A few dressed operators in place of all of T1 and T2: 8 electrons in 7 orbitals of the molecule CC=[SiH]S with its C2–Si bond stretched to 3.05 Å

The molecule C₂H₆SSi (SMILES CC=[SiH]S, with its heavy atoms numbered from the left), with its C2–Si bond stretched from 1.75 to 3.05 Å. Its heavy atoms lie in the xy plane. Bond lengths in Å: C2–H8 1.08. We keep 8 electrons in 7 localized RHF/cc-pVDZ orbitals, and freeze the other 40. Filled in the mean field: 1 = σ(C2–H8), 2 = sp(Si), 3 = pz(S), 4 = pz(C2). Empty: 5 = pz(Si), 6 = p(C2), 7 = σ*(C2–H8).

H = Σ h_pq E_pq + ½ Σ (pq|rs)(E_pq E_rs − δ_qr E_ps), where E_pq = a_p†a_q + b_p†b_q, and a and b annihilate up and down electrons. Our bounds are for this finite model, defined by these rounded integrals, with h_pq = h_qp, (pq|rs) = (qp|rs) = (rs|pq) and all others zero. Repulsion integrals under 6 were replaced by their mean field. All energies are in millihartree.
h11 = −2910, h22 = −2149, h33 = −1733, h44 = −2353, h55 = −1696, h66 = −2442, h77 = −1986, h12 = −15, h16 = −19, h17 = −236, h26 = −163, h27 = −41, h34 = 9, h35 = −56, h45 = 104, h67 = −113
(11|11) = 687, (11|22) = 207, (11|33) = 119, (11|44) = 467, (11|55) = 159, (11|66) = 482, (11|77) = 635, (22|22) = 429, (22|33) = 205, (22|44) = 227, (22|55) = 335, (22|66) = 275, (22|77) = 200, (33|33) = 429, (33|44) = 122, (33|55) = 248, (33|66) = 136, (33|77) = 116, (44|44) = 509, (44|55) = 175, (44|66) = 490, (44|77) = 444, (55|55) = 346, (55|66) = 200, (55|77) = 155, (66|66) = 601, (66|77) = 465, (77|77) = 642
(14|14) = 51, (16|16) = 49, (17|17) = 150, (24|24) = 6, (25|25) = 55, (26|26) = 39, (35|35) = 35, (45|45) = 15, (46|46) = 28, (47|47) = 26, (67|67) = 31
(11|12) = −10, (11|16) = −30, (11|17) = 22, (11|26) = 68, (11|27) = 23, (11|34) = −6, (11|35) = 10, (11|45) = −56, (11|67) = −6, (22|12) = 6, (22|16) = 21, (22|17) = 26, (22|26) = −46, (22|27) = −11, (22|35) = 40, (22|45) = 19, (22|67) = 10, (33|16) = 7, (33|26) = −22, (33|35) = −58, (33|45) = 17, (44|17) = 96, (44|26) = 68, (44|27) = 8, (44|34) = −6, (44|35) = 14, (44|45) = −60, (44|67) = −13, (55|16) = 11, (55|17) = 16, (55|26) = −42, (55|27) = −9, (55|34) = 6, (55|35) = 33, (55|45) = 25, (55|67) = 6, (66|12) = 10, (66|16) = 14, (66|17) = 118, (66|26) = 83, (66|27) = 7, (66|35) = 17, (66|45) = −53, (66|67) = −9, (77|12) = −10, (77|16) = −23, (77|17) = −11, (77|26) = 65, (77|27) = 24, (77|35) = 10, (77|45) = −53, (77|67) = −6
(12|16) = 12, (12|17) = 11, (12|67) = 6, (14|15) = −9, (14|24) = 6, (14|46) = 8, (14|47) = 30, (14|57) = −7, (15|47) = −6, (16|17) = 14, (16|67) = 32, (17|26) = 21, (17|27) = −6, (17|45) = −16, (23|25) = 13, (24|25) = 12, (24|46) = 8, (25|56) = −15, (26|27) = 6, (26|35) = −7, (26|45) = −19, (27|67) = 6

Can we bound the energy E of the lowest singlet to within 3 with a few well-chosen sums of cubic operators? The variational 2-RDM (two-electron reduced density matrix) lower bound, or bootstrap, is a semidefinite program. Its unknowns are the one- and two-body moments (expectation values), and it minimizes ⟨H⟩ under conditions that the true state meets. The moments that it finds, the minimizer, need not be those of any state. They can be taken real, and averaged over spin rotations and the changes of orbitals' signs that leave H unchanged. We start with the sum rules ⟨N⟩ = 8, ⟨E_pq N⟩ = 8⟨E_pq⟩ and ⟨S²⟩ = 0, and with ⟨O†O⟩ ≥ 0 for every O that removes two electrons (the P condition), adds two (Q) or moves one (G). The three-index conditions T1 and T2 are large, so we impose them only on a few chosen operators, such as eigenvectors of their matrices at the current minimizer. Each can give a separate inequality, or a row of a small matrix, which covers their combinations too. At each step we try further conditions, shortlist them by their results, and from that list keep the cheapest that meets the target, or else the cheapest that gains at least nine tenths as much as the best.

For orbital 1, say, α1 = a1†a1, β1 = b1†b1, α1′ = 1 − α1, n1 = E11, m1 = 2 − n1, S1 is its spin, and z1 and d1 project on zero and double occupation. A configuration lists the number of electrons in each orbital. The upper bound comes from a trial state, here the lowest singlet eigenvector, at −11017.13. Its main configurations, with their weights rounded down, are 2222000 51.4%, 2121110 21.8%, 2221100 18.7%, 2122010 1.9%, 2220020 1.5%, 2121101 1.1%. Numbers are computed in floating point unless they are called proved. Proved bounds are rounded outwards. Unproved energies and gains can be off by 1 in their last digit, as we round them so that they add up. Working uses the printed numbers, an expectation value given without working uses the unrounded moments, and a 0 may be a small number rounded.

Step 1. P, Q and G give −11032.82, which leaves a gap of 15.69. We show a few of the moments, rounded, in units of 10⁻³. We mostly pick ones that differ a lot from the trial state's, or that a test below depends on.
moment | meaning | trial state | minimizer
m4 | holes in pz(C2) | 478 | 536
m2m4 | holes in sp(Si) times holes in pz(C2) | 247 | 327
m4n6 | holes in pz(C2) times electrons in p(C2) | 304 | 378
n5n6 | electrons in pz(Si) times electrons in p(C2) | 237 | 341
S4·S6 | spin correlation of pz(C2) and p(C2) | 53 | 29
E54 | an electron from pz(C2) to pz(Si) | 472 | 424
E71² | a pair from σ(C2–H8) to σ*(C2–H8) | −167 | −189
Against the trial state, the minimizer changes the terms of H that move no electrons by +1.7. Among the others, it saves most on moving an electron from pz(C2) to pz(Si) (−3.6), then a pair from σ(C2–H8) to σ*(C2–H8) (−3.4), then an electron from σ(C2–H8) to σ*(C2–H8) (−3.3).
With K = n5 + n6 + n7 electrons excited, ⟨K(K − 1)⟩/⟨K⟩ would be 1 for double excitations alone. It is 0.80 in the trial state and 1.08 in the minimizer, whose excitations come in larger bunches.

Erdahl's T1 condition is ⟨O†O + OO†⟩ ≥ 0 for any sum O of products of three annihilators. The three-body terms cancel. T2 is like T1, but for products of a creator followed by two annihilators.
We count one eigenvector for each spin multiplet, and mark the quartets with a star. T1's lowest eigenvalues are −41, −33, −32, −24, −19, −8.7, −7.4, −7.3, −6.3, −5.9, −5.3*. T2's lowest eigenvalues are −58, −50, −49, −49, −39*, −33, −33, −33*, −32*, −29, −24. The lowest eigenvector of T2 begins 0.48 a4†b5a2 + 0.46 a6†b5a5 − 0.28 a2†b4a4 − 0.27 a4†a5b2 − 0.23 a5†b5a2. These terms carry 65% of its weight, and on their own give ⟨O†O + OO†⟩ = 3, so the small terms are what makes it negative.

To find the numbered tests, we scan thousands of simple three-index inequalities at the minimizer, and pick a few that it breaks, favouring short ones with a large estimated gain.

(1) This tests the amplitude for moving an electron from pz(C2) to pz(Si) with the T2 operators u = b5†a4a6 and v = b5†a5a6, writing (u,v) for ⟨u†v + vu†⟩.
(u,u) = ⟨α4β5′α6 + α4′β5α6′⟩ = ⟨½ n6 + ¼ m4n5 − ¼ m4n6 − ¼ n5n6 + ⅓ S4·S5 + ⅓ S4·S6 + ⅓ S5·S6⟩ = ½(321) + ¼(543) − ¼(378) − ¼(341) + ⅓(−300) + ⅓(29) + ⅓(−85) ≈ −2.2, which is already impossible
(v,v) = ⟨α5β5′α6 + α5′β5α6′⟩ = ⟨½ n5 − d5 + ⅔ S5·S6⟩ = ½(480) − 15 + ⅔(−85) ≈ 168
(u,v) = ⟨−a5†a4β5 + a5†a4α6⟩ = ⟨−½ E54n5 + ⅙ E54n6 − ⅙ E64E56⟩ = −½(−71) + ⅙(80) − ⅙(−50) ≈ 57
For O = 3u − v, (O,O) = 9(−2.2) + 168 − 6(57) ≈ −194, which is impossible. The trial state gives 67.

T2′ extends T2 by letting each of its two squares add its own single annihilators, on any of the same orbitals, to O. Three sets in braces give the orbitals for each of O's three factors. Eigenvectors halfway to the trial state are taken at the mean of its moments and the minimizer's. Hastings's perturbative operators are [T, a_p] for empty p and [T†, a_p] for filled p, where T = ½ Σ (pi|qj) E_pi E_qj/(ε_i + ε_j − ε_p − ε_q), over filled i, j and empty p, q, has the double excitations of first-order perturbation theory, and ε is the diagonal of the Fock matrix.
A condition's cost is its number of Lagrange multipliers: one for an equation or inequality, and r(r + 1)/2 for each spin block with r rows, which makes 3724 for P, Q and G. Its gain is the rise in the bound when we add it and solve again.
condition | cost | gain
lowest T2 eigenvector | 1 | 3.27
(1) with any coefficients | 3 | 1.19
9 lowest T1 eigenvectors as separate inequalities | 9 | 5.19
9 lowest T2 eigenvectors as separate inequalities | 9 | 4.02
18 lowest T1 eigenvectors as separate inequalities | 18 | 5.32
9 lowest T2 eigenvectors as one matrix | 27 | 4.63
T1 on {2,6}{4,5}{4,5} | 39 | 3.55
9 lowest T1 eigenvectors as one matrix | 45 | 5.75
9 lowest T1 eigenvectors halfway to the trial state as one matrix | 45 | 6.40
18 lowest T2 eigenvectors as one matrix | 106 | 5.19
T2′ on the commutators [H, a_p] | 231 | 0.00
T2′ on the perturbative operators | 231 | 0.14
We keep the 9 lowest T1 eigenvectors halfway to the trial state as one matrix, and the gap falls to 9.29.

Step 2. The unit is now 10⁻⁴.
moment | meaning | trial state | minimizer
n6 | electrons in p(C2) | 2916 | 3195
z1 | σ(C2–H8) empty | 82 | 138
S4·S6 | spin correlation of pz(C2) and p(C2) | 525 | 311
E71 | an electron from σ(C2–H8) to σ*(C2–H8) | −9 | −19
E74E41 | electrons from pz(C2) to σ*(C2–H8) and from σ(C2–H8) to pz(C2) | −374 | −775
⟨K(K − 1)⟩/⟨K⟩ is 0.98, against 0.80 in the trial state.

T1's lowest eigenvalues are −115, −110, −101, −90, −73, −69, −64, −57, −56, −53*, −46. T2's lowest eigenvalues are −187, −183, −139, −138, −122, −119*, −118, −113*, −111, −111, −107. The lowest eigenvector of T2 begins 0.35 b5†b5b4 + 0.28 a2†b5a2 − 0.27 a4†b5a4 − 0.27 b4†b5b4 + 0.25 a5†a5b4. These terms carry 41% of its weight, and on their own give ⟨O†O + OO†⟩ = 441.

(2) This tests the amplitude for moving an electron from σ(C2–H8) to σ*(C2–H8) with the T2 operators u = b1†a1a7 and v = b4†a1a4.
(u,u) = ⟨α1β1′α7 + α1′β1α7′⟩ = ⟨½ m1 − z1 + ⅔ S1·S7⟩ = ½(293) − 138 + ⅔(−4) ≈ 5.8
(v,v) = ⟨α1α4β4′ + α1′α4′β4⟩ = ⟨½ m4 − z4 + ⅔ S1·S4⟩ = ½(5062) − 278 + ⅔(−42) = 2225
(u,v) = ⟨−a7†b4†b1a4⟩ = ⟨⅙ E71m4 − ⅓ E74E41⟩ = ⅙(−9) − ⅓(−775) ≈ 257
For O = 10u − v, (O,O) = 100(5.8) + 2225 − 20(257) = −2335, which is impossible. The trial state gives 1877. Mixing in 2335/4212 ≈ 55% of the trial state would repair it, so alone it can close at most that much of the gap.

To search for good orbitals for a type of condition, we estimate the gains of many choices, solve with up to three of the most promising, and list the best. Other candidates may just take the orbitals of a numbered test. In all we solve with 12 conditions, and list 10.
condition | cost | gain
lowest T2 eigenvector | 1 | 0.43
(2) alone | 1 | 0.30
9 lowest T1 eigenvectors as separate inequalities | 9 | 0.98
9 lowest T2 eigenvectors as separate inequalities | 9 | 0.81
9 lowest T2 eigenvectors as one matrix | 31 | 1.35
9 lowest T2 eigenvectors halfway to the trial state as one matrix | 31 | 2.11
9 lowest T1 eigenvectors halfway to the trial state as one matrix | 37 | 1.29
9 lowest T1 eigenvectors as one matrix | 45 | 1.17
9 lowest T1 eigenvectors in one matrix with those kept | 171 | 1.64
T2 on {1}†{4,5}{1,2,6,7} | 172 | 0.69
We keep the 9 lowest T2 eigenvectors halfway to the trial state as one matrix, and the gap falls to 7.18.

Step 3.
moment | meaning | trial state | minimizer
z1 | σ(C2–H8) empty | 82 | 118
S2·S4 | spin correlation of sp(Si) and pz(C2) | −924 | −638
S4·S6 | spin correlation of pz(C2) and p(C2) | 525 | 231
E71² | a pair from σ(C2–H8) to σ*(C2–H8) | −1671 | −1846
E51E14 | electrons from σ(C2–H8) to pz(Si) and from pz(C2) to σ(C2–H8) | 53 | 115
⟨K(K − 1)⟩/⟨K⟩ is 0.96, against 0.80 in the trial state.

T1's lowest eigenvalues are −92, −79, −76, −65, −56, −50*, −47, −42, −41*, −40, −33. T2's lowest eigenvalues are −127, −115, −103*, −86*, −83, −82, −79, −77, −75*, −74, −70. The lowest eigenvector of T2 begins 0.60 a4†b5a2 − 0.37 a4†a5b2 + 0.28 a6†b5a5 − 0.25 a7†b5a5 + 0.23 b4†b5b2. These terms carry 69% of its weight, and on their own give ⟨O†O + OO†⟩ = 181.

(3) This tests the amplitude for moving an electron from pz(C2) to pz(Si) with the T2 operators u = b1†a1a4, v = b1†a1a5 and w = b3†a3a4.
(u,u) = ⟨α1β1′α4 + α1′β1α4′⟩ = ⟨½ m1 − z1 + ⅔ S1·S4⟩ = ½(271) − 118 + ⅔(−30) = −2.5, which is already impossible
(v,v) = ⟨α1β1′α5 + α1′β1α5′⟩ = ⟨½ m1 − z1 + ⅔ S1·S5⟩ = ½(271) − 118 + ⅔(−29) ≈ −1.8, which is already impossible
(w,w) = ⟨α3β3′α4 + α3′β3α4′⟩ = ⟨½ m3 − z3 + ⅔ S3·S4⟩ = ½(113) − 27 + ⅔(−63) = −12.5, which is already impossible
(u,v) = ⟨−a5†a4α1′ + a5†a4β1′⟩ = ⟨⅙ E54m1 − ⅓ E51E14⟩ = ⅙(63) − ⅓(115) ≈ −27.8
(u,w) = ⟨−a1†b3†b1a3⟩ = ⟨⅔ S1·S3⟩ = ⅔(18) = 12
(v,w) = 0
For O = 2u + 2v − w, (O,O) = 4(−2.5) + 4(−1.8) + (−12.5) + 8(−27.8) − 4(12) − 4(0) ≈ −300, which is impossible. The trial state gives 129. So alone it can close at most 300/429 ≈ 70% of the gap.

We solve with 13 conditions, and list 11.
condition | cost | gain
lowest T1 eigenvector | 1 | 0.28
(3) alone | 1 | 0.22
9 lowest T1 eigenvectors as separate inequalities | 9 | 0.55
9 lowest T2 eigenvectors as separate inequalities | 9 | 0.74
9 lowest T2 eigenvectors as one matrix | 27 | 0.87
9 lowest T1 eigenvectors as one matrix | 31 | 0.81
T1 on {1}{1,2,6}{1,2,7} | 61 | 0.19
18 lowest T2 eigenvectors as one matrix | 106 | 1.39
9 lowest T2 eigenvectors in one matrix with those kept | 106 | 1.09
9 lowest T1 eigenvectors in one matrix with those kept | 139 | 1.11
T2′ on the commutators [H, a_p] | 231 | 0.00
We keep the 18 lowest T2 eigenvectors as one matrix, and the gap falls to 5.79.

Step 4.
moment | meaning | trial state | minimizer
n6 | electrons in p(C2) | 2916 | 3459
m1n6 | holes in σ(C2–H8) times electrons in p(C2) | 119 | 218
m1n7 | holes in σ(C2–H8) times electrons in σ*(C2–H8) | 339 | 418
S4·S6 | spin correlation of pz(C2) and p(C2) | 525 | 266
E76 | an electron from p(C2) to σ*(C2–H8) | 689 | 819
Against the trial state, the minimizer changes the terms of H that move no electrons by +6.5. Among the others, it saves most on moving an electron from p(C2) to σ*(C2–H8) (−3.4), then an electron from σ(C2–H8) to σ*(C2–H8) (−2.8), then an electron from pz(C2) to pz(Si) (−1.8).

T1's lowest eigenvalues are −72, −62, −44, −40, −36, −35, −31, −30, −29, −20, −19. T2's lowest eigenvalues are −93, −63*, −62, −62, −57, −55, −53, −49*, −48*, −47, −45. The lowest eigenvector of T2 begins 0.41 a5†b6a6 + 0.22 a5†a5b4 − 0.22 a5†b5a5 − 0.22 a4†b6a2 + 0.22 a5†b4a4. These terms carry 36% of its weight, and on their own give ⟨O†O + OO†⟩ = 444.

(4) This tests the spins and occupations of σ(C2–H8), p(C2) and σ*(C2–H8) with the T1 operators u = b1a6a7, v = a1a6b7 and w = a1b6a7.
(u,u) = ⟨β1α6α7 + β1′α6′α7′⟩ = ⟨½ m1 − ¼ m1n6 − ¼ m1n7 + ¼ n6n7 − ⅓ S1·S6 − ⅓ S1·S7 + ⅓ S6·S7⟩ = −9, which is already impossible
(v,v) = ⟨α1α6β7 + α1′α6′β7′⟩ = ⟨½ m1 − ¼ m1n6 − ¼ m1n7 + ¼ n6n7 + ⅓ S1·S6 − ⅓ S1·S7 − ⅓ S6·S7⟩ = 39
(w,w) = ⟨α1β6α7 + α1′β6′α7′⟩ = ⟨½ m1 − ¼ m1n6 − ¼ m1n7 + ¼ n6n7 − ⅓ S1·S6 + ⅓ S1·S7 − ⅓ S6·S7⟩ = 24
(u,v) = ⟨−a1†b7†b1a7⟩ = ⟨⅔ S1·S7⟩ = −3
(u,w) = ⟨−a1†b6†b1a6⟩ = ⟨⅔ S1·S6⟩ = 12
(v,w) = ⟨−a6†b7†b6a7⟩ = ⟨⅔ S6·S7⟩ = −36
For O = 2u − v − w, (O,O) = 4(−9) + 39 + 24 − 4(−3) − 4(12) + 2(−36) = −81, which is impossible. The trial state gives 74.

We solve with 11 conditions, and list 10.
condition | cost | gain
(4) with any coefficients | 6 | 0.05
9 lowest T1 eigenvectors as separate inequalities | 9 | 0.32
9 lowest T2 eigenvectors as separate inequalities | 9 | 0.30
9 lowest T2 eigenvectors as one matrix | 27 | 0.37
9 lowest T2 eigenvectors halfway to the trial state as one matrix | 31 | 0.80
9 lowest T1 eigenvectors as one matrix | 45 | 0.52
18 lowest T1 eigenvectors as one matrix | 115 | 0.87
T1 on {1,2,6}{1,6,7}{1,6,7} | 163 | 0.54
9 lowest T1 eigenvectors in one matrix with those kept | 171 | 0.85
9 lowest T2 eigenvectors in one matrix with those kept | 406 | 1.04
We keep the 9 lowest T2 eigenvectors in one matrix with those kept, and the gap falls to 4.75.

Step 5.
moment | meaning | trial state | minimizer
m4 | holes in pz(C2) | 4779 | 5159
n6 | electrons in p(C2) | 2916 | 3199
z3 | pz(S) empty | 13 | 22
S3·S4 | spin correlation of pz(S) and pz(C2) | −1 | −24
E76 | an electron from p(C2) to σ*(C2–H8) | 689 | 768

T1's lowest eigenvalues are −39, −28, −27, −26, −25, −24*, −23, −18*, −17, −15, −15. T2's lowest eigenvalues are −38, −37, −35, −35*, −35, −33*, −33, −32, −30, −29, −28. The lowest eigenvector of T1 begins 0.55 b6a6b2 − 0.51 b5a5b2 − 0.39 b6b4a4 + 0.19 b5b4a2 + 0.15 b6a6b1. These terms carry 77% of its weight, and on their own give ⟨O†O + OO†⟩ = 104.

(5) This tests the spins and occupations of σ(C2–H8), pz(S) and pz(C2) with the T2 operators u = b3†a3a4 and v = b1†a1a4.
(u,u) = ⟨α3β3′α4 + α3′β3α4′⟩ = ⟨½ m3 − z3 + ⅔ S3·S4⟩ = ½(68) − 22 + ⅔(−24) = −4, which is already impossible
(v,v) = ⟨α1β1′α4 + α1′β1α4′⟩ = ⟨½ m1 − z1 + ⅔ S1·S4⟩ = ½(248) − 103 + ⅔(−27) = 3
(u,v) = ⟨−a1†b3†b1a3⟩ = ⟨⅔ S1·S3⟩ = ⅔(10) ≈ 6.7
For O = 2u − v, (O,O) = 4(−4) + 3 − 4(6.7) ≈ −40, which is impossible. The trial state gives 33. So alone it can close at most 40/73 ≈ 55% of the gap.

We solve with 12 conditions, and list 10.
condition | cost | gain
lowest T1 eigenvector | 1 | 0.12
(5) alone | 1 | 0.02
9 lowest T1 eigenvectors as separate inequalities | 9 | 0.33
9 lowest T2 eigenvectors as separate inequalities | 9 | 0.30
9 lowest T1 eigenvectors as one matrix | 31 | 0.38
9 lowest T2 eigenvectors as one matrix | 31 | 0.36
T2 on {3}†{3,5}{1,4,7} | 99 | 0.03
18 lowest T2 eigenvectors as one matrix | 126 | 0.56
9 lowest T1 eigenvectors in one matrix with those kept | 139 | 0.56
9 lowest T2 eigenvectors in one matrix with those kept | 639 | 0.67
We keep the 9 lowest T2 eigenvectors in one matrix with those kept, and the gap falls to 4.08.

Step 6.
moment | meaning | trial state | minimizer
m4 | holes in pz(C2) | 4779 | 5152
n6 | electrons in p(C2) | 2916 | 3220
z3 | pz(S) empty | 13 | 21
S3·S4 | spin correlation of pz(S) and pz(C2) | −1 | −24
E76 | an electron from p(C2) to σ*(C2–H8) | 689 | 772

T1's lowest eigenvalues are −37, −32, −22, −20, −19, −17*, −16, −15, −12, −9.5, −8.2. T2's lowest eigenvalues are −32, −31, −27, −26*, −25*, −24, −24, −24, −23*, −23, −22. The lowest eigenvector of T1 begins 0.51 b5a5b3 − 0.45 b6a6b4 + 0.41 b5a5b4 + 0.34 b5b4a4 + 0.21 b7a4b1. These terms carry 79% of its weight, and on their own give ⟨O†O + OO†⟩ = 118.

(6) This tests the amplitude for moving an electron from pz(S) to pz(C2) with the T2 operators u = b3†a3a4 and v = b4†a3a4.
(u,u) = ⟨α3β3′α4 + α3′β3α4′⟩ = ⟨½ m3 − z3 + ⅔ S3·S4⟩ = ½(67) − 21 + ⅔(−24) = −3.5, which is already impossible
(v,v) = ⟨α3α4β4′ + α3′α4′β4⟩ = ⟨½ m4 − z4 + ⅔ S3·S4⟩ = ½(5152) − 322 + ⅔(−24) = 2238
(u,v) = ⟨−b4†b3 + b4†b3α3′ + b4†b3α4′⟩ = ⟨−½ E43 + ½ m4E43 + ½ E43m3⟩ = −½(−187) + ½(−31) + ½(−3) = 76.5
For O = 20u − v, (O,O) = 400(−3.5) + 2238 − 40(76.5) = −2222, which is impossible. The trial state gives 446. So alone it can close at most 2222/2668 ≈ 83% of the gap.

We solve with 11 conditions, and list 10.
condition | cost | gain
lowest T2 eigenvector | 1 | 0.01
(6) alone | 1 | 0.00
9 lowest T1 eigenvectors as separate inequalities | 9 | 0.32
9 lowest T2 eigenvectors as separate inequalities | 9 | 0.16
9 lowest T2 eigenvectors as one matrix | 27 | 0.20
9 lowest T1 eigenvectors as one matrix | 37 | 0.43
9 lowest T1 eigenvectors halfway to the trial state as one matrix | 37 | 0.57
T1 on {3}{1,7}{1,6,7} | 42 | 0.04
9 lowest T1 eigenvectors in one matrix with those kept | 154 | 0.55
9 lowest T2 eigenvectors in one matrix with those kept | 900 | 0.43
We keep the 9 lowest T1 eigenvectors halfway to the trial state as one matrix, and the gap falls to 3.51.

We stop here, at our limit of six steps.

These six additions cost 1264, and fall short of the target. Leaving out each addition in turn would lose 0.66, 0.00, 0.00, 0.00, 0.86 and 0.57. For comparison, P, Q and G would leave 3.95 with all of T1 at a cost of 6958, or 0.81 with all of T2′ at a cost of 74781.

For the conditions that we kept, the Lagrange multipliers write H as a constant plus terms with nonnegative expectation values (a sum-of-squares certificate, too long to print). Rounding them and the trial state, checking in exact arithmetic and rounding the result outwards proves −11020.64 ≤ E ≤ −11017.13.
Evaluating the certificate in the trial state shows where the remaining gap is, rounded so as to add up: 0.10 in P, 0.30 in Q, 1.06 in G, 0.25 in step 1's addition, 0.08 in step 4's addition, 1.49 in step 5's addition and 0.23 in step 6's addition. The other conditions have under 0.01 each.